Raising a lower bound a few operators at a time: 6 electrons in 6 orbitals of 1,2,4,5-tetrazine with its C4–H8 bond stretched to 2.30 Å

1,2,4,5-tetrazine (C₂H₂N₄, SMILES c1nncnn1, with its heavy atoms numbered from the left), with its C4–H8 bond stretched from 1.08 to 2.30 Å. Bond lengths in Å: N2–N3, N5–N6 1.30; N3–C4, C4–N5, C1–N6 1.32. We keep 6 electrons in 6 localized RHF/6-31G orbitals, and freeze the other 36. Filled in the mean field: 1 = σ(C4–H8), 2 = π(N2–N3–C4), 3 = π(C4–N5–N6). Empty: 4 = π*(C1–N6–N5), 5 = π*(N3–C4–N5), 6 = σ*(C4–H8).

Let a_p and b_p remove an up and a down electron from orbital p, and E_pq = a_p†a_q + b_p†b_q. Then H = Σ h_pq E_pq + ½ Σ (pq|rs) (E_pq E_rs − δ_qr E_ps) is defined by these rounded integrals, with h_pq = h_qp and (pq|rs) = (qp|rs) = (rs|pq). Any others are set to zero. That can drop small repulsion integrals. With that and the rounding, this H is only a model of the active space. Energies are in millihartree.
h11 = −1938, h22 = −2012, h33 = −2012, h44 = −1383, h55 = −1815, h66 = −1685, h12 = 36, h13 = 36, h14 = −2, h15 = 8, h16 = −327, h23 = −152, h24 = 46, h25 = 91, h26 = −17, h34 = −115, h35 = 91, h36 = −17, h45 = −10, h46 = −17, h56 = 14
(11|11) = 469, (11|22) = 251, (11|33) = 251, (11|44) = 184, (11|55) = 342, (11|66) = 454, (22|22) = 444, (22|33) = 266, (22|44) = 257, (22|55) = 370, (22|66) = 241, (33|33) = 444, (33|44) = 392, (33|55) = 370, (33|66) = 241, (44|44) = 481, (44|55) = 291, (44|66) = 183, (55|55) = 468, (55|66) = 321, (66|66) = 485
(12|12) = 8, (13|13) = 8, (15|15) = 25, (16|16) = 172, (23|23) = 27, (24|24) = 30, (25|25) = 72, (26|26) = 7, (34|34) = 87, (35|35) = 72, (36|36) = 7, (45|45) = 38, (56|56) = 19
(11|16) = 50, (11|23) = 49, (11|24) = −14, (11|25) = −54, (11|26) = −9, (11|34) = 27, (11|35) = −54, (11|36) = −9, (11|45) = 13, (11|56) = −9, (22|12) = −11, (22|13) = −7, (22|16) = 71, (22|23) = 10, (22|24) = −50, (22|25) = 54, (22|26) = 16, (22|35) = −35, (22|45) = −30, (33|12) = −7, (33|13) = −11, (33|16) = 71, (33|23) = 10, (33|24) = 28, (33|25) = −35, (33|34) = 48, (33|35) = 54, (33|36) = 16, (33|45) = 63, (33|46) = 12, (44|12) = −7, (44|13) = −6, (44|14) = −6, (44|16) = 43, (44|23) = −29, (44|24) = 52, (44|34) = −42, (44|35) = 51, (44|36) = 13, (44|45) = 25, (44|56) = 8, (55|12) = −10, (55|13) = −10, (55|16) = 123, (55|23) = 51, (55|24) = −25, (55|25) = −33, (55|26) = 10, (55|34) = 51, (55|35) = −33, (55|36) = 10, (55|45) = 23, (55|46) = 6, (66|12) = 7, (66|13) = 7, (66|16) = −11, (66|23) = 42, (66|24) = −13, (66|25) = −44, (66|26) = −12, (66|34) = 25, (66|35) = −44, (66|36) = −12, (66|45) = 13, (66|56) = −12
(12|13) = 7, (12|15) = −12, (12|16) = −12, (12|56) = −10, (13|15) = −12, (13|16) = −12, (13|56) = −10, (15|26) = −9, (15|36) = −9, (15|56) = 20, (16|23) = 23, (16|25) = −32, (16|26) = 10, (16|34) = 9, (16|35) = −32, (16|36) = 10, (23|24) = −12, (23|25) = −20, (23|34) = 24, (23|35) = −20, (23|45) = 6, (24|25) = −22, (24|34) = −20, (24|35) = 14, (24|45) = 14, (25|26) = 6, (25|34) = −10, (25|35) = 21, (25|45) = −23, (26|56) = −6, (34|35) = 30, (34|36) = 6, (34|45) = 33, (34|46) = 7, (35|36) = 6, (35|45) = 30, (36|56) = −6, (45|46) = 6

E₀ is the lowest energy of this finite-basis H for 6 electrons with total spin 0. ⟨H⟩ is linear in the moments γ_pq = ⟨E_pq⟩ and Γ(pq|rs) = ⟨E_pq E_rs⟩ − δ_qr γ_ps, the spin-free one- and two-electron reduced density matrices (RDMs). As H is real, we can take the state to be real, with γ_pq = γ_qp and Γ(pq|rs) = Γ(rs|pq) = Γ(qp|sr). Minimizing ⟨H⟩ over all values of the moments that meet a chosen set of necessary conditions is a semidefinite program, and gives a lower bound (the variational 2-RDM method, or bootstrap).

Our operators are the excitations E_pq, the triplet excitations M_pq = √6 b_p†a_q, the singlet pairs S_pq = b_q a_p + b_p a_q, the triplet pairs T_pq = √6 a_q a_p, the hole pairs S† and T†, and c_p = √2 a_p and c†. The square roots only clear fractions. Averaging a state over all directions of its spin leaves γ and Γ unchanged, so we always do so, for trial states too. Then γ and Γ determine the averages of our operators' products. Normal ordering gives
⟨E_pq†E_rs⟩ = δ_pr γ_qs + Γ(qp|rs)
⟨M_pq†M_rs⟩ = 3δ_pr γ_qs − Γ(qp|rs) − 2Γ(qs|rp)
⟨T_pq†T_rs⟩ = Γ(pr|qs) − Γ(ps|qr)
For holes, add 2δ_pq w_rs + 2δ_rs w_pq − δ_ps w_rq − δ_rq w_ps to each Γ(pq|rs), where w = δ − γ.

The N-representability conditions that we impose are:
- Sum rules, two for the number of electrons and one for the total spin: Σ γ_pp = 6, Σ_r Γ(pq|rr) = 5γ_pq and Σ_r Γ(pr|rq) = −γ_pq.
- Box bounds: 0 ≤ γ_pp ≤ 2, 0 ≤ Γ(pp|qq) ≤ 4, and any other γ is within ±1 and Γ within ±2.
- ⟨A†A⟩ ≥ 0 for each single operator A above.
- The square O†O has ⟨O†O⟩ ≥ 0 for every real combination O of the operators in a chosen basis, so that their moment matrix ⟨A†B⟩ is positive semidefinite. It has a block for each type of operator, and the constant 1 counts as type E. Complete blocks give the P (S, T), Q (S†, T†) and G (E, M) conditions.

This H is small enough to diagonalize, so we do that first. To make a trial state, we take the main kets of the exact lowest state, and optimize and round their amplitudes. This trial state, which we don't normalize, gives an upper bound. In its kets, pq creates the singlet pair a_p†b_q† + a_q†b_p†, and pp creates a_p†b_p†.
ψ = 100|11 22 33⟩ − 35|22 33 66⟩ − 9|11 22 44⟩ − 8|11 33 55⟩ − 6|11 22 55⟩ − 6|16 22 33⟩ − 4|11 22 45⟩ + 4|11 33 45⟩ − 3|11 23 44⟩ + 3|11 23 55⟩ − 3|11 33 44⟩ − 3|12 33 56⟩ − 3|13 22 56⟩ + 3|22 44 66⟩ + 3|33 55 66⟩ + 2|11 22 36⟩ − 2|11 24 35⟩ − 2|11 25 33⟩ + 2|11 26 33⟩ + 2|12 33 66⟩ + 2|13 22 66⟩ − 2|15 22 33⟩ + 2|22 55 66⟩ + |11 44 55⟩ − |22 33 55⟩ + |22 45 66⟩ + |23 44 66⟩ − |23 55 66⟩ + |24 35 66⟩ − |33 45 66⟩
Its energy is U ≈ −7674.140, and its correlation energy, counted from its first ket, is 93. The orbitals hold 1.77, 1.97, 1.96, 0.03, 0.04 and 0.23 electrons. By the gap we mean U minus the lower bound, and by a gain or loss a rise or fall of the lower bound. We also solve with complete blocks beforehand, and use that bound and E₀ to judge our progress and decide when to stop.

We start from 57 operators, and add 16 by a quick search that, after each solve, takes the candidate with the highest estimated gain per operator. That gives this basis:
Complete blocks: S, S†, T
Block E: E11, E16, E22, E25, E32, E34, E35, E42, E44, E52, E61
Block T†: T12†, T13†, T26†, T36†, T56†
The bound is then −7723.3.

At each step we look for single operators or small groups that would rule out the current minimizer, and shortlist them, mainly by cheap estimates that use ψ. We try each candidate by solving again, and keep the one that raises the bound most per operator. Those that we show or work through are picked afterwards: the winner, and a sample that favours large gains and violations. Choices are made before rounding, and ties or very near ties are broken arbitrarily. Gains, losses and computed bounds follow from the rounded gaps, so a very small gain or loss shows as zero. Moments, matrix entries, weights and other diagnostics are each rounded from unrounded values, so they can disagree in the last digits, or show as zero when small. Numbers are computed in floating point unless they are called proved. Proved bounds are rounded outwards, and the windows between them come from the printed numbers, as do percentages. By the minimizer we mean the optimal moments, taken near their analytic centre if they aren't unique.

The dual solution is a certificate: it writes ⟨H⟩ as the bound plus nonnegative terms, such as weighted squares. A term's slack is its value in ψ, so the slacks add up to the gap and show where the bound, or ψ, falls short. In a tight certificate, an operator's square can therefore have a large weight only if the operator nearly annihilates ψ. A certificate's split into squares isn't unique, so squares that we quote in different places can come from different splits. If a square averages to −v at the minimizer, forcing it up to zero should raise the bound by about kv²/2, where k is its stiffness. A new operator often gains more than that, since it allows other squares too. One extra solve gives the stiffness of every square: 1/k = gᵀ(∇²Φ)⁻¹g, where g is the gradient of that average with respect to the independent moments, and Φ = −μ Σ log det is the interior-point solver's barrier, summed over the blocks and scalar inequalities, at the central path's point with μ = gap/200.

Step 1. The gap is 49.2. We try 31 candidates, and show 10.
Terms with most slack, taking at most one from each block: the square of E35 + 0.57 E25 − 0.54 E34 − 0.4 E16 + … with weight 63 has 10; the square of S55 + 0.93 S44 + 0.8 S45 + 0.72 S34 + … with weight 26 has 4.5.
The off-diagonal moments that lower the minimizer's energy most, relative to ψ, are Γ(16|55) = −0.10 (0.00 in ψ; coefficient 246 in ⟨H⟩, counting every term with this moment), Γ(35|35) = −0.31 (−0.11 in ψ; coefficient 72 in ⟨H⟩) and Γ(16|35) = 0.25 (0.05 in ψ; coefficient −64 in ⟨H⟩).
add | lowest eigenvector of the enlarged matrix | eigenvalue −v | eigenvector's square in ψ | k | kv²/2 | gain
E24 | 0.7 E24 + 0.5 E34 + 0.4 E35 + 0.2 E25 + … | −0.063 | 0.050 | 200 | 0.4 | 0.9
E36 | 0.7 E36 + 0.4 E32 − 0.3 E22 + 0.3 E11 + … | −0.35 | 0.11 | 23 | 1.4 | 1.3
E43 | 0.7 E25 − 0.6 E34 − 0.3 E35 − 0.2 E43 + … | −0.10 | 0.090 | 800 | 4.0 | 3.5
E62 | 0.5 E35 − 0.4 E34 − 0.4 E32 − 0.2 E62 + … | −0.075 | 0.15 | 130 | 0.4 | 1.4
E65 | 0.7 E65 + 0.5 E44 − 0.3 E32 − 0.2 E34 + … | −0.064 | 0.062 | 150 | 0.3 | 0.6
E66 | 0.5 E66 − 0.4 E35 + 0.4 E34 − 0.3 E44 + … | −0.21 | 0.078 | 140 | 3.1 | 6.8
M11, M26, M33 | 0.7 M26 − 0.5 M33 + 0.5 M11 | −0.29 | 0.034 | 13 | 0.5 | 0.7
T16† | 0.7 T16† + 0.5 T12† + 0.4 T13† − 0.1 T26† + … | −0.60 | 0.015 | 13 | 2.3 | 2.6
T23† | 0.7 T23† + 0.5 T36† − 0.4 T26† + 0.2 T13† + … | −0.58 | 0.049 | 10 | 1.7 | 2.0
T25† | 0.7 T25† − 0.5 T26† + 0.4 T13† − 0.3 T12† + … | −0.23 | 0.031 | 11 | 0.3 | 0.6
We keep E66, which counts the electrons in σ*(C4–H8). The sum E11 + E66 counts the electrons in σ(C4–H8) and σ*(C4–H8) together, and that number fluctuates much less than its parts: its variance is 0.0037 in ψ, against 0.39 for E66 alone. The new certificate has E66 in the square of E35 + 0.7 E25 + 0.55 E44 − 0.43 E66 − 0.31 E11 + …, with weight 34, and its cross terms with E66 supply −29 of the coefficient −88 of Γ(35|66) in ⟨H⟩.

Step 2. The gap is 42.4. We try 30 candidates, and show 9.
Slack in each block or other part of the certificate, leaving out any that rounds to zero: single operators 0.7, E 12.7, S 10.1, S† 8.7, T 9.5, T† 0.7.
The minimizer has Γ(24|35) = −0.40 (−0.08 in ψ; coefficient 28 in ⟨H⟩) and Γ(35|35) = −0.30 (−0.11 in ψ; coefficient 72 in ⟨H⟩). For A = E35, B = E42, C = E53 and D = E61,
⟨A†A⟩ = γ55 + Γ(35|53) = 0.122
⟨A†B⟩ = Γ(24|35) = −0.396, ⟨B†B⟩ = γ22 + Γ(24|42) = 1.81
⟨A†C⟩ = Γ(35|35) = −0.302, ⟨B†C⟩ = Γ(24|53) = −0.03, ⟨C†C⟩ = γ33 + Γ(35|53) = 1.89
⟨A†D⟩ = Γ(16|35) = 0.22, ⟨B†D⟩ = Γ(16|42) = 0.03, ⟨C†D⟩ = Γ(16|53) = −0.04, ⟨D†D⟩ = γ11 + Γ(16|61) = 1.78
So O = A + 0.2B + 0.2C − 0.1D has ⟨O†O⟩ = −0.037, against 0.10 in ψ.
Adding E53 would give the enlarged matrix the lowest eigenvalue −0.066, whose eigenvector's square has stiffness 1200, which suggests a gain of 2.6. It gains 4.4.
Other candidates:
add | eigenvector | −v | in ψ | k | kv²/2 | gain
E13 | 0.7 E13 − 0.5 E25 − 0.5 E16 − 0.1 E61 + … | −0.33 | 0.11 | 19 | 1.0 | 1.6
E31 | 0.8 E31 + 0.4 E35 − 0.3 E16 − 0.2 E61 + … | −0.13 | 0.084 | 41 | 0.3 | 1.2
E33 | 0.5 E16 − 0.5 E33 − 0.4 E35 + 0.3 E11 + … | −0.13 | 0.040 | 160 | 1.4 | 4.6
E55 | 0.6 E16 + 0.6 E55 − 0.3 E66 − 0.3 E44 + … | −0.10 | 0.021 | 230 | 1.2 | 4.0
E64 | 0.5 E64 − 0.5 E25 + 0.4 E34 − 0.3 E22 + … | −0.067 | 0.043 | 180 | 0.4 | 1.3
M11, M36 | 0.8 M11 + 0.6 M36 | −0.12 | 0.037 | 31 | 0.2 | 0.3
T16† | 0.7 T16† + 0.5 T12† + 0.4 T13† − 0.1 T26† + … | −0.60 | 0.014 | 12 | 2.2 | 2.4
T23† | 0.7 T23† − 0.5 T26† + 0.4 T36† + 0.2 T13† + … | −0.57 | 0.074 | 11 | 1.8 | 2.2
We keep E33, which counts the electrons in π(C4–N5–N6). To see why E11 and E33 go together, note that E11|11 22 33⟩ = E33|11 22 33⟩. So this ket of ψ is annihilated by E11 − E33. Its square averages to 0.49 in ψ, against 3.5 for E11 alone. The new certificate has E33 in the square of E35 − 0.68 E16 − 0.45 E11 + 0.39 E33 + …, with weight 56, and its cross terms with E33 supply 44 of the coefficient 108 of Γ(33|35) in ⟨H⟩.

Step 3. The gap is 37.8. We try 29 candidates, and show 8.
The minimizer has Γ(24|35) = −0.33 (−0.08 in ψ; coefficient 28 in ⟨H⟩) and Γ(16|35) = 0.23 (0.05 in ψ; coefficient −64 in ⟨H⟩). For A = E35, B = E46, C = E42 and D = E61,
⟨A†A⟩ = γ55 + Γ(35|53) = 0.0967
⟨A†B⟩ = Γ(35|64) = 0.0368, ⟨B†B⟩ = γ66 + Γ(46|64) = 0.191
⟨A†C⟩ = Γ(24|35) = −0.329, ⟨B†C⟩ = γ26 + Γ(24|46) = 0.085, ⟨C†C⟩ = γ22 + Γ(24|42) = 1.91
⟨A†D⟩ = Γ(16|35) = 0.229, ⟨B†D⟩ = Γ(16|46) = −0.019, ⟨C†D⟩ = Γ(16|42) = 0.026, ⟨D†D⟩ = γ11 + Γ(16|61) = 1.80
So O = A − 0.3B + 0.2C − 0.13D has ⟨O†O⟩ = −0.0055, against 0.10 in ψ.
Adding E46 would give eigenvalue −0.039 and stiffness 160, so we expect 0.1. It gains 0.4.
Other candidates:
add | eigenvector | −v | in ψ | k | kv²/2 | gain
E43 | 0.6 E25 − 0.6 E34 − 0.3 E35 − 0.2 E43 + … | −0.076 | 0.054 | 1100 | 3.2 | 3.9
E53 | 0.7 E35 − 0.5 E16 + 0.3 E34 + 0.2 E53 + … | −0.051 | 0.039 | 1200 | 1.6 | 3.6
E63 | 0.6 E25 − 0.5 E22 + 0.4 E11 + 0.2 E63 + … | −0.055 | 0.12 | 94 | 0.1 | 0.2
M11, M26, M36 | 0.8 M11 + 0.5 M36 + 0.4 M26 | −0.33 | 0.039 | 36 | 2.0 | 1.9
T16† | 0.7 T16† + 0.5 T13† + 0.5 T12† − 0.08 T26† + … | −0.72 | 0.015 | 10 | 2.6 | 2.9
T23† | 0.7 T23† − 0.5 T26† + 0.4 T36† + 0.1 T13† + … | −0.68 | 0.053 | 10 | 2.3 | 2.6
T35† | 0.7 T35† + 0.6 T12† + 0.3 T13† − 0.2 T26† + … | −0.13 | 0.045 | 4.7 | <0.1 | 0.2
We keep E43, which moves an electron from π(C4–N5–N6) to π*(C1–N6–N5). Note that E34|11 22 44⟩ = E43|11 22 33⟩. These kets have amplitudes −9 and 100 in ψ, so they cancel in E34 + 0.09 E43. Its square averages to 0.0057 in ψ, against 0.021 for E34 alone. The new certificate has E43 in the square of E34 − 0.88 E25 + 0.37 E35 + 0.21 E43 + …, with weight 38, and its cross terms with E43 supply −14 of the coefficient −20 of Γ(25|34) in ⟨H⟩.

Step 4. The gap is 33.9. We try 29 candidates, and show 9.
Terms with most slack: the square of E35 + 0.52 E25 − 0.51 E16 − 0.38 E11 + … with weight 70 has 5; the square of S33† + 0.55 S22† + 0.26 S36† + 0.23 S35† + … with weight 46 has 2.8.
Off the diagonal, the energy is lowered most by Γ(16|35) = 0.25 (0.05 in ψ; coefficient −64 in ⟨H⟩), Γ(35|35) = −0.27 (−0.11 in ψ; coefficient 72 in ⟨H⟩), Γ(16|55) = −0.04 (0.00 in ψ; coefficient 246 in ⟨H⟩) and Γ(22|24) = 0.08 (0.00 in ψ; coefficient −100 in ⟨H⟩).
The minimizer has Γ(45|54) = −0.06 (0.00 in ψ; coefficient 38 in ⟨H⟩) and Γ(45|66) = −0.04 (0.00 in ψ; coefficient 26 in ⟨H⟩). For A = E45, B = E66, C = E11 and D = E22,
⟨A†A⟩ = γ55 + Γ(45|54) = 0.022
⟨A†B⟩ = Γ(45|66) = −0.045, ⟨B†B⟩ = γ66 + Γ(66|66) = 0.415
⟨A†C⟩ = Γ(11|45) = −0.024, ⟨B†C⟩ = Γ(11|66) = 0.028, ⟨C†C⟩ = γ11 + Γ(11|11) = 3.570
⟨A†D⟩ = Γ(22|45) = 0.010, ⟨B†D⟩ = Γ(22|66) = 0.390, ⟨C†D⟩ = Γ(11|22) = 3.483, ⟨D†D⟩ = γ22 + Γ(22|22) = 3.852
So O = A + 0.5B + 0.4C − 0.4D has ⟨O†O⟩ = −0.018, against 0.045 in ψ.
Adding E45 would give eigenvalue −0.027 and stiffness 490, so we expect 0.2. It gains 0.3.
Other candidates:
add | eigenvector | −v | in ψ | k | kv²/2 | gain
E21 | 0.6 E21 + 0.6 E35 − 0.4 E16 + 0.3 E34 + … | −0.11 | 0.037 | 14 | 0.1 | 0.7
E53 | 0.7 E35 − 0.5 E16 + 0.3 E34 + 0.2 E53 + … | −0.061 | 0.034 | 1300 | 2.4 | 5.2
E64 | 0.6 E64 − 0.6 E25 − 0.3 E22 + 0.3 E34 + … | −0.035 | 0.028 | 310 | 0.2 | 0.6
E65 | 0.6 E65 + 0.4 E44 − 0.4 E32 + 0.3 E33 + … | −0.037 | 0.027 | 270 | 0.2 | 0.7
M11, M23, M26 | 0.7 M26 + 0.5 M23 + 0.5 M11 | −0.35 | 0.036 | 30 | 1.8 | 2.0
T16† | 0.7 T16† + 0.5 T13† + 0.5 T12† − 0.07 T26† + … | −0.74 | 0.015 | 10 | 2.7 | 2.8
T23† | 0.7 T23† − 0.5 T26† + 0.4 T36† + 0.1 T13† + … | −0.70 | 0.047 | 10 | 2.5 | 2.6
T24† | 0.6 T24† − 0.6 T26† + 0.5 T13† + 0.2 T12† + … | −0.13 | 0.057 | 6.9 | 0.1 | 0.1
We keep E53, which moves an electron from π(C4–N5–N6) to π*(N3–C4–N5).

Step 5. The gap is 28.69. We try 29 candidates, and show 6.
Slack by part: single operators 0.9, E 6.3, S 6.3, S† 6.5, T 7.9, T† 0.8.
The minimizer has Γ(23|62) = −0.47 (−0.04 in ψ; coefficient 0 in ⟨H⟩) and Γ(26|33) = 0.39 (0.07 in ψ; coefficient 0 in ⟨H⟩). For A = M22, B = M36 and C = M32,
⟨A†A⟩ = 3γ22 − 3Γ(22|22) = 0.03
⟨A†B⟩ = −Γ(22|36) − 2Γ(23|62) = 0.34, ⟨B†B⟩ = 3γ66 − 2Γ(33|66) − Γ(36|63) = 0.14
⟨A†C⟩ = −3Γ(22|23) = 0.06, ⟨B†C⟩ = 3γ26 − Γ(23|36) − 2Γ(26|33) = −0.23, ⟨C†C⟩ = 3γ22 − 2Γ(22|33) − Γ(23|32) = 0.08
So O = A − B − 0.7C has ⟨O†O⟩ = −0.88, against 0.078 in ψ.
Adding M22, M32 and M36 would give eigenvalue −0.35 and stiffness 29, so we expect 1.8. They gain 1.99.
Other candidates:
add | eigenvector | −v | in ψ | k | kv²/2 | gain
E21 | 0.6 E21 − 0.5 E16 + 0.4 E35 − 0.3 E61 + … | −0.073 | 0.027 | 22 | 0.06 | 0.55
E24 | 0.8 E24 + 0.4 E35 + 0.3 E33 − 0.2 E11 + … | −0.067 | 0.027 | 360 | 0.81 | 2.45
E36 | 0.7 E36 − 0.4 E22 + 0.4 E11 + 0.3 E32 + … | −0.43 | 0.044 | 24 | 2.2 | 2.34
M11, M36 | 0.8 M11 + 0.7 M36 | −0.26 | 0.035 | 29 | 1.0 | 0.92
T16† | 0.7 T16† + 0.5 T13† + 0.4 T12† − 0.07 T26† + … | −0.73 | 0.011 | 10 | 2.7 | 2.77
We keep T16†, which puts a triplet pair into σ(C4–H8) and σ*(C4–H8).

Step 6. The gap is 25.92. We try 30 candidates, and show 12.
(a) The minimizer has Γ(24|35) = −0.25 (−0.08 in ψ; coefficient 28 in ⟨H⟩). For A = E24, B = E35, C = E42 and D = E53,
⟨A†A⟩ = γ44 + Γ(24|42) = 0.038
⟨A†B⟩ = Γ(24|53) = −0.010, ⟨B†B⟩ = γ55 + Γ(35|53) = 0.078
⟨A†C⟩ = Γ(24|24) = −0.11, ⟨B†C⟩ = Γ(24|35) = −0.25, ⟨C†C⟩ = γ22 + Γ(24|42) = 1.91
⟨A†D⟩ = Γ(24|35) = −0.25, ⟨B†D⟩ = Γ(35|35) = −0.19, ⟨C†D⟩ = Γ(24|53) = −0.01, ⟨D†D⟩ = γ33 + Γ(35|53) = 1.94
So O = A + 0.8B + 0.2C + 0.2D has ⟨O†O⟩ = −0.060, against 0.064 in ψ.
Adding E24 would give eigenvalue −0.063 and stiffness 370, so we expect 0.73. It gains 2.21.
(b) The minimizer has Γ(44|55) = 0.115 (0.01 in ψ), Γ(44|56) = −0.066 (0.00 in ψ; coefficient 16 in ⟨H⟩), γ44 = 0.060, Γ(44|66) = 0.064, Γ(45|54) = −0.060, Γ(45|64) = 0.055 and Γ(46|64) = −0.02. For O = M54 − 0.7 M64,
⟨O†O⟩ = [3γ44 − 2Γ(44|55) − Γ(45|54)] + 0.49[3γ44 − 2Γ(44|66) − Γ(46|64)] + 1.4[2Γ(44|56) + Γ(45|64)] = 0.010 + 0.035 − 0.108 = −0.063, against 0.10 in ψ.
Adding M54 and M64 would give eigenvalue −0.039 and stiffness 98, so we expect 0.07. They gain 0.12.
(c) The minimizer has Γ(22|46) = 0.09 (0.00 in ψ; coefficient 0 in ⟨H⟩) and Γ(24|62) = −0.08 (0.00 in ψ; coefficient 0 in ⟨H⟩). For A = T24† and B = T26†,
⟨A†A⟩ = 6 − 3γ22 − 3γ44 + Γ(22|44) − Γ(24|42) = 0.07
⟨A†B⟩ = −3γ46 + Γ(22|46) − Γ(24|62) = 0.156, ⟨B†B⟩ = 6 − 3γ22 − 3γ66 + Γ(22|66) − Γ(26|62) = 0.15
So O = A − 0.8B has ⟨O†O⟩ = −0.084, against 0.11 in ψ.
Adding T24† would give eigenvalue −0.14 and stiffness 5.7, so we expect 0.06. It gains 0.11.
Gains from other candidates: the constant → 1.77; E23 → 2.01; E26 → 0.58; E46 → 0.10; E54 → 0.49; E55 → 1.77; E65 → 0.30; T15† → 0.45; T25† → 0.40.
We keep E24, which moves an electron from π*(C1–N6–N5) to π(N2–N3–C4). Since E24 takes an electron from the nearly empty π*(C1–N6–N5), it nearly annihilates ψ, and its square averages to only 0.010 there. The new certificate has E24 in the square of E35 + 0.88 E24 + 0.49 E33 + 0.3 E32 + …, with weight 38.

Step 7. The gap is 23.71. We try 30 candidates, and show 10.
Off the diagonal, the energy is lowered most by Γ(16|55) = −0.034 (−0.001 in ψ; coefficient 246 in ⟨H⟩), Γ(16|35) = 0.16 (0.05 in ψ; coefficient −64 in ⟨H⟩) and Γ(22|24) = 0.06 (0.00 in ψ; coefficient −100 in ⟨H⟩).
add | eigenvector | −v | in ψ | k | kv²/2 | gain
1 | 0.6 E16 − 0.3 E44 + 0.2 E61 + 0.7 + … | −0.0071 | 0.0066 | 17000 | 0.43 | 1.34
E23 | 0.7 E23 + 0.7 E16 + 0.2 E61 − 0.1 E32 + … | −0.063 | 0.023 | 700 | 1.4 | 1.63
E55 | 0.6 E55 + 0.5 E16 − 0.4 E44 − 0.2 E66 + … | −0.045 | 0.028 | 600 | 0.61 | 1.34
E63 | 0.7 E24 − 0.6 E34 + 0.2 E25 − 0.06 E63 + … | −0.0041 | 0.019 | 840 | 0.01 | 0.07
E64 | 0.7 E64 + 0.5 E33 − 0.5 E22 − 0.2 E25 + … | −0.036 | 0.036 | 200 | 0.13 | 0.28
M54, M64 | 0.8 M54 − 0.6 M64 | −0.057 | 0.067 | 130 | 0.21 | 0.26
T15† | 0.6 T26† + 0.5 T36† − 0.4 T13† − 0.3 T15† + … | −0.044 | 0.068 | 170 | 0.16 | 0.25
T24† | 0.7 T24† − 0.6 T26† + 0.3 T13† − 0.3 T12† + … | −0.082 | 0.056 | 8.8 | 0.03 | 0.07
T25† | 0.7 T25† − 0.5 T26† + 0.4 T13† + 0.08 T12† + … | −0.10 | 0.035 | 8.4 | 0.04 | 0.20
T35† | 0.8 T35† + 0.4 T12† − 0.3 T36† + 0.1 T13† + … | −0.071 | 0.057 | 5.9 | 0.01 | 0.23
We keep E23, which moves an electron from π(C4–N5–N6) to π(N2–N3–C4). Since E23 puts an electron into the nearly full π(N2–N3–C4), it nearly annihilates ψ, and its square averages to only 0.032 there. The new certificate has E23 in the square of E35 − 0.99 E16 − 0.67 E23 + 0.56 E44 + …, with weight 23, and its cross terms with E23 supply 31 of the coefficient 46 of Γ(16|32) in ⟨H⟩.

Step 8. The gap is 22.08. We try 29 candidates, and show 8.
Terms with most slack: the square of E16 − 0.94 E25 − 0.62 E35 + 0.53 E34 + … with weight 49 has 2.3; the square of S15 + 0.78 S56 + 0.2 S55 − 0.11 S24 + … with weight 44 has 1.8; the square of T35 + 0.51 T25 − 0.38 T24 − 0.22 T56 + … with weight 20 has 1.4.
add | eigenvector | −v | in ψ | k | kv²/2 | gain
1 | 0.6 E16 − 0.3 E44 + 0.2 E61 + 0.7 + … | −0.0065 | 0.0065 | 25000 | 0.53 | 1.36
E13 | 0.5 E25 − 0.5 E16 − 0.4 E23 + 0.2 E13 + … | −0.0051 | 0.025 | 210 | <0.01 | 0.07
E55 | 0.6 E55 + 0.5 E16 − 0.4 E44 − 0.2 E66 + … | −0.041 | 0.023 | 730 | 0.61 | 1.36
E63 | 0.8 E24 − 0.4 E34 − 0.2 E23 − 0.07 E63 + … | −0.0068 | 0.023 | 450 | 0.01 | 0.07
M22, M54, M64 | 0.7 M54 − 0.6 M64 + 0.4 M22 | −0.058 | 0.060 | 140 | 0.24 | 0.31
T15† | 0.7 T26† + 0.6 T36† − 0.3 T15† − 0.04 T56† + … | −0.041 | 0.084 | 86 | 0.07 | 0.07
T25† | 0.8 T25† − 0.4 T26† + 0.4 T13† − 0.2 T36† + … | −0.083 | 0.035 | 9.0 | 0.03 | 0.15
T35† | 0.8 T35† + 0.5 T12† − 0.3 T36† − 0.1 T13† + … | −0.10 | 0.050 | 5.9 | 0.03 | 0.21
We keep the constant.

Step 9. The gap is 20.72. We try 29 candidates, and show 8.
add | eigenvector | −v | in ψ | k | kv²/2 | gain
E12 | 0.7 E34 − 0.6 E12 + 0.4 E35 + 0.1 E43 + … | −0.19 | 0.075 | 2.6 | 0.05 | 0.12
E13 | 0.7 E24 + 0.6 E13 + 0.4 E25 + 0.07 E53 + … | −0.19 | 0.079 | 2.6 | 0.05 | 0.14
E14 | 0.6 E14 + 0.6 E25 + 0.4 E23 − 0.2 E34 + … | −0.027 | 0.018 | 36 | 0.01 | 0.10
E26 | 0.7 E26 + 0.5 E24 + 0.3 E25 + 0.3 E23 + … | −0.044 | 0.0071 | 220 | 0.21 | 0.59
E63 | 0.7 E24 − 0.4 E23 − 0.3 E25 − 0.07 E63 + … | −0.0073 | 0.025 | 510 | 0.01 | 0.19
E65 | 0.6 E65 − 0.5 E32 + 0.4 E44 − 0.3 E25 + … | −0.018 | 0.026 | 290 | 0.05 | 0.77
M54, M64 | 0.8 M54 − 0.6 M64 | −0.038 | 0.068 | 140 | 0.10 | 0.11
T15† | 0.7 T26† + 0.7 T36† − 0.3 T15† − 0.04 T12† + … | −0.048 | 0.081 | 110 | 0.13 | 0.13
We keep E65, which moves an electron from π*(N3–C4–N5) to σ*(C4–H8). The new certificate has E65 in the square of E44 + 0.98 E66 + 0.34 E65 − 3.78 + …, with weight 45.

Step 10. The gap is 19.95. We try 48 candidates, and show 5.
Slack by part: single operators 0.5, E 6.0, S 6.3, S† 3.7, T 3.2, T† 0.3.
Gains from some candidates: E15 → 0.17; E26 → 0.53; T15† → 0.04; T23† → 0.02; T35† → 0.07.
A larger group can help where its members can't. So when progress is slow, we may also add many of a block's operators at once, and repeatedly drop those that the certificate needs least. Of the groups along the way that are small enough for one step (never over 14) and keep over 15% of the gain that the pruning starts with, we take the one that gains most per operator. Blocks that are hardly violated or lack fewer than four operators are left out. A dash means that the operators added gain too little to be worth pruning, or that pruning left no such group.
block | lowest eigenvalue if complete | missing operators | gain from all | group left by pruning | its gain | per operator
E | −0.13 | 18 | 2.72 | E26, E55 | 0.53 | 0.27
M | −0.21 | 36 | 6.09 | M25, M34, M35, M42, M43, M52, M53 | 2.80 | 0.40
T† | −0.16 | 9 | 0.59 | – | – | –
We keep E26, which moves an electron from σ*(C4–H8) to π(N2–N3–C4).

Step 11. The gap is 19.42. We try 45 candidates, and show 5.
Gains from some candidates: E13, E21 and E31 → 0.35; E15 → 0.17; E36 → 0.29; M11 and M33 → 0.07; M16, M55 and M66 → 0.10.
We again try pruning whole blocks.
block | lowest eigenvalue if complete | missing operators | gain from all | group left by pruning | its gain | per operator
E | −0.15 | 17 | 2.19 | E12, E13, E15, E36, E54, E55, E56, E62, E63 | 1.67 | 0.19
M | −0.23 | 36 | 5.98 | M25, M34, M35, M42, M43, M52, M53 | 2.97 | 0.42
T† | −0.13 | 9 | 0.44 | – | – | –
We keep M25, M34, M35, M42, M43, M52 and M53.

Step 12. The gap is 16.45. We try 29 candidates, and show 7.
Terms with most slack: the square of E44 − 0.9 E16 + 0.64 E33 − 2.59 + … with weight 77 has 2.0; the square of S15 + 0.6 S56 + 0.33 S55 + 0.27 S34 + … with weight 46 has 1.7.
Off the diagonal, the energy is lowered most by Γ(16|35) = 0.13 (0.05 in ψ; coefficient −64 in ⟨H⟩), Γ(35|35) = −0.18 (−0.11 in ψ; coefficient 72 in ⟨H⟩) and Γ(16|25) = 0.11 (0.05 in ψ; coefficient −64 in ⟨H⟩).
add | eigenvector | −v | in ψ | k | kv²/2 | gain
E12 | 0.7 E34 − 0.5 E12 + 0.4 E65 + 0.2 E35 + … | −0.057 | 0.050 | 3.9 | 0.01 | 0.19
E36 | 0.7 E36 − 0.4 E25 − 0.4 E26 + 0.3 E35 + … | −0.056 | 0.0076 | 190 | 0.30 | 0.38
E45 | 0.7 E45 − 0.3 E23 + 0.3 E32 − 0.3 E65 + … | −0.029 | 0.012 | 500 | 0.21 | 0.83
E62 | 0.6 E35 + 0.4 E34 + 0.4 E32 + 0.06 E62 + … | −0.0045 | 0.018 | 1600 | 0.02 | 0.11
M24 | 0.6 M34 − 0.5 M24 + 0.4 M35 + 0.3 M25 + … | −0.018 | 0.018 | 860 | 0.14 | 0.37
T25† | 0.7 T25† + 0.6 T13† + 0.3 T12† + 0.05 T36† + … | −0.29 | 0.020 | 1.6 | 0.07 | 0.06
T35† | 0.7 T35† − 0.5 T13† + 0.5 T12† − 0.1 T36† + … | −0.24 | 0.038 | 3.1 | 0.09 | 0.12
We keep E45, which moves an electron from π*(N3–C4–N5) to π*(C1–N6–N5). The new certificate has E45 in the square of E45 − 0.8 E23 + 0.72 E32 + 0.63 E33 + …, with weight 22, and its cross terms with E45 supply 28 of the coefficient 126 of Γ(33|45) in ⟨H⟩.

Step 13. The gap is 15.62. We try 24 candidates, and show 9.
add | eigenvector | −v | in ψ | k | kv²/2 | gain
E21 | 0.7 E21 + 0.6 E35 + 0.3 E25 + 0.1 E24 + … | −0.20 | 0.018 | 4.0 | 0.08 | 0.06
E36 | 0.7 E36 − 0.4 E25 − 0.3 E26 + 0.3 E35 + … | −0.060 | 0.010 | 180 | 0.32 | 0.40
E51 | 0.5 E26 + 0.5 E32 + 0.3 E34 − 0.2 E51 + … | −0.037 | 0.060 | 54 | 0.04 | 0.30
E63 | 0.6 E34 − 0.4 E25 − 0.3 E24 + 0.06 E63 + … | −0.0054 | 0.015 | 2100 | 0.03 | 0.23
M24 | 0.6 M24 − 0.6 M34 − 0.4 M35 − 0.4 M25 + … | −0.029 | 0.016 | 900 | 0.38 | 0.75
M61 | 0.6 M25 + 0.6 M35 + 0.5 M34 + 0.06 M61 + … | −0.014 | 0.014 | 860 | 0.08 | 0.15
T23† | 0.6 T13† + 0.5 T23† − 0.5 T12† − 0.2 T16† + … | −0.038 | 0.010 | 33 | 0.02 | 0.03
T25† | 0.7 T25† + 0.6 T13† + 0.2 T12† + 0.03 T16† + … | −0.36 | 0.020 | 1.0 | 0.06 | 0.01
T35† | 0.7 T35† − 0.5 T13† + 0.5 T12† − 0.1 T36† + … | −0.25 | 0.038 | 2.7 | 0.08 | 0.10
We keep M24, which moves an electron from π*(C1–N6–N5) to π(N2–N3–C4) and flips its spin.

Step 14. The gap is 14.87. We try 30 candidates, and show 9.
(a) The minimizer has Γ(26|63) = 0.029 (0.004 in ψ; coefficient 0 in ⟨H⟩), Γ(35|63) = −0.024 (0.002 in ψ; coefficient 12 in ⟨H⟩), Γ(36|63) = −0.233 (−0.224 in ψ; coefficient 7 in ⟨H⟩), γ55 = 0.06, γ56 = −0.003, γ66 = 0.233, Γ(26|53) = 0.007, Γ(26|62) = −0.21 and Γ(35|53) = −0.02. For O = E36 − 0.6 E26 + 0.5 E35,
⟨O†O⟩ = [γ66 + Γ(36|63)] + 0.36[γ66 + Γ(26|62)] + 0.25[γ55 + Γ(35|53)] − 1.2Γ(26|63) + [γ56 + Γ(35|63)] − 0.6Γ(26|53) = 0.000 + 0.008 + 0.010 − 0.035 − 0.027 − 0.004 = −0.048, against 0.0080 in ψ.
Adding E36 would give eigenvalue −0.058 and stiffness 180, so we expect 0.30. It gains 0.42.
(b) The minimizer has Γ(45|54) = −0.027 (0.005 in ψ; coefficient 38 in ⟨H⟩). For A = E54, B = E45, C = E23 and D = E32,
⟨A†A⟩ = γ44 + Γ(45|54) = 0.015
⟨A†B⟩ = Γ(45|45) = 0.0195, ⟨B†B⟩ = γ55 + Γ(45|54) = 0.029
⟨A†C⟩ = Γ(23|45) = −0.007, ⟨B†C⟩ = Γ(23|54) = 0.007, ⟨C†C⟩ = γ33 + Γ(23|32) = 0.028
⟨A†D⟩ = Γ(23|54) = 0.007, ⟨B†D⟩ = Γ(23|45) = −0.007, ⟨C†D⟩ = Γ(23|23) = 0.014, ⟨D†D⟩ = γ22 + Γ(23|32) = 0.025
So O = A − 0.8B + 0.6C − 0.6D has ⟨O†O⟩ = −0.019, against 0.017 in ψ.
Adding E54 would give eigenvalue −0.015 and stiffness 540, so we expect 0.06. It gains 0.41.
Gains from other candidates: E21 → 0.03; E31 → 0.14; M15 and M22 → 0.01; M15 and M32 → 0.03; M31 → 0.03; T25† → 0.01; T35† → 0.07.
We keep E36, which moves an electron from σ*(C4–H8) to π(C4–N5–N6). The new certificate has E36 in the square of E11 − E36 + 0.96 E66 − 2.48 + …, with weight 7.8, and its cross terms with E36 supply −15 of the coefficient −18 of Γ(11|36) in ⟨H⟩.

Step 15. The gap is 14.45. We try 24 candidates, and show 9.
add | eigenvector | −v | in ψ | k | kv²/2 | gain
E15 | 0.7 E15 − 0.5 E23 + 0.2 E33 − 0.2 E32 + … | −0.20 | 0.026 | 3.7 | 0.07 | 0.33
E31 | 0.7 E31 + 0.5 E25 − 0.4 E34 − 0.3 E35 + … | −0.094 | 0.022 | 12 | 0.05 | 0.15
E51 | 0.5 E34 + 0.4 E32 + 0.4 E26 − 0.1 E51 + … | −0.029 | 0.038 | 64 | 0.03 | 0.26
E54 | 0.7 E54 − 0.4 E45 + 0.3 E23 − 0.3 E32 + … | −0.010 | 0.0082 | 1800 | 0.09 | 0.38
E64 | 0.7 E64 + 0.3 E23 − 0.3 E22 + 0.3 E33 + … | −0.028 | 0.032 | 260 | 0.10 | 0.24
M26 | 0.6 M34 − 0.5 M24 − 0.5 M26 + 0.3 M35 + … | −0.027 | 0.011 | 120 | 0.04 | 0.10
T24† | 0.7 T24† + 0.6 T12† − 0.3 T13† − 0.2 T26† + … | −0.065 | 0.038 | 1.4 | <0.01 | 0.01
T25† | 0.7 T25† + 0.6 T13† + 0.3 T12† − 0.05 T26† + … | −0.31 | 0.020 | 0.87 | 0.04 | 0.01
T34† | 0.7 T34† − 0.6 T13† + 0.3 T12† + 0.1 T36† + … | −0.076 | 0.033 | 3.0 | 0.01 | 0.01
We keep E54, which moves an electron from π*(C1–N6–N5) to π*(N3–C4–N5).

In tables, O combines the new operators, and perhaps some already in the basis, so that its square has a negative average at the minimizer.

Steps 16 to 20, showing only what we keep:
step | gap | add | O | ⟨O†O⟩ | in ψ | gain
16 | 14.07 | E15 | E15 − 0.9 E23 | −0.27 | 0.036 | 0.36
17 | 13.71 | E51 | E15 − 0.6 E26 − 0.5 E24 − 0.5 E36 + 0.1 E51 + 0.07 E11 | −0.0095 | 0.020 | 0.45
18 | 13.26 | E63 | (no short one found with round coefficients and a sizeable violation) | – | – | 0.20
19 | 13.06 | E64 | E64 + 0.6 E23 + 0.6 E54 − 0.5 E22 − 0.5 E32 + 0.5 E33 | −0.021 | 0.049 | 0.17
20 | 12.89 | E56 | E34 − 0.8 E24 + 0.4 E56 + 0.1 E43 | −0.020 | 0.043 | 0.17

At step 18 we also tried adding many operators at once and pruning them, but got no better small group. With 26 operators added, the bound is −7686.86 and the gap is 12.72. We stop here, after trying one more step and undoing it, because its best candidate, E62, would gain only 0.15. Adding many operators at once and pruning them gives no better small group.

To judge what completing one block would gain, we can add up kv²/2 over the negative eigenvectors that it would have at the last minimizer:
block | lowest eigenvalue | Σ kv²/2 | gain
E | −0.071 | 0.06 | 0.89
M | −0.10 | 0.20 | 1.25
T† | −0.074 | 0.01 | 0.12
Completing every block, which gives all of P, Q and G, would leave a gap of 9.23. Adding the T1 and T2 conditions as well, ⟨O†O + OO†⟩ ≥ 0 for every cubic O, would leave 2.501.

To see which of the first 18 choices still matter, we take each out of the final basis in turn:
operators | gain when added | loss if removed now
E66 | 6.8 | 2.45
E33 | 4.6 | 3.36
E43 | 3.9 | 3.19
E53 | 5.2 | 4.88
T16† | 2.77 | 0.11
E24 | 2.21 | 0.72
E23 | 1.63 | 1.97
1 | 1.36 | 1.99
E65 | 0.77 | 0.50
E26 | 0.53 | 0.54
M25, M34, M35, M42, M43, M52, M53 | 2.97 | 5.24
E45 | 0.83 | 0.60
M24 | 0.75 | 0.72
E36 | 0.42 | 0.52
E54 | 0.38 | 0.60
E15 | 0.36 | 0.46
E51 | 0.45 | 0.41
E63 | 0.20 | 0.23

The sum-of-squares certificate for the conditions that we chose, rounded to rational numbers and verified in exact arithmetic, proves E₀ ≥ −7686.87. These are some of its main squares:
weight | operator | slack
157 | E16 + 0.35 E61 − 0.35 E66 + 1.08 + … | 1.5
101 | E25 + 0.35 E35 − 0.3 E11 + 0.46 + … | 1.1
82 | E35 + 0.63 E33 + 0.53 E44 − 0.56 + … | 0.8
68 | E11 + 0.99 E66 + 0.24 E44 − 2.38 + … | 0.3
26 | M34 + 0.58 M35 − 0.53 M24 + 0.51 M25 + … | 0.5
17 | S11† + 0.34 S66† − 0.21 S36† − 0.17 S26† + … | 0.2
Note that E16|22 33 66⟩ = E61|11 22 33⟩. These kets have amplitudes −35 and 100 in ψ, so they cancel in E16 + 0.35 E61. Its square averages to 0.019 in ψ, against 0.23 for E16 alone.

With the trial state, we have proved −7686.87 ≤ E₀ ≤ −7674.14, a window of 12.73, or 14% of ψ's correlation energy. Our earlier diagonalization gave E₀ ≈ −7676.50, so the lower bound is off by 10.37 and the upper by 2.36.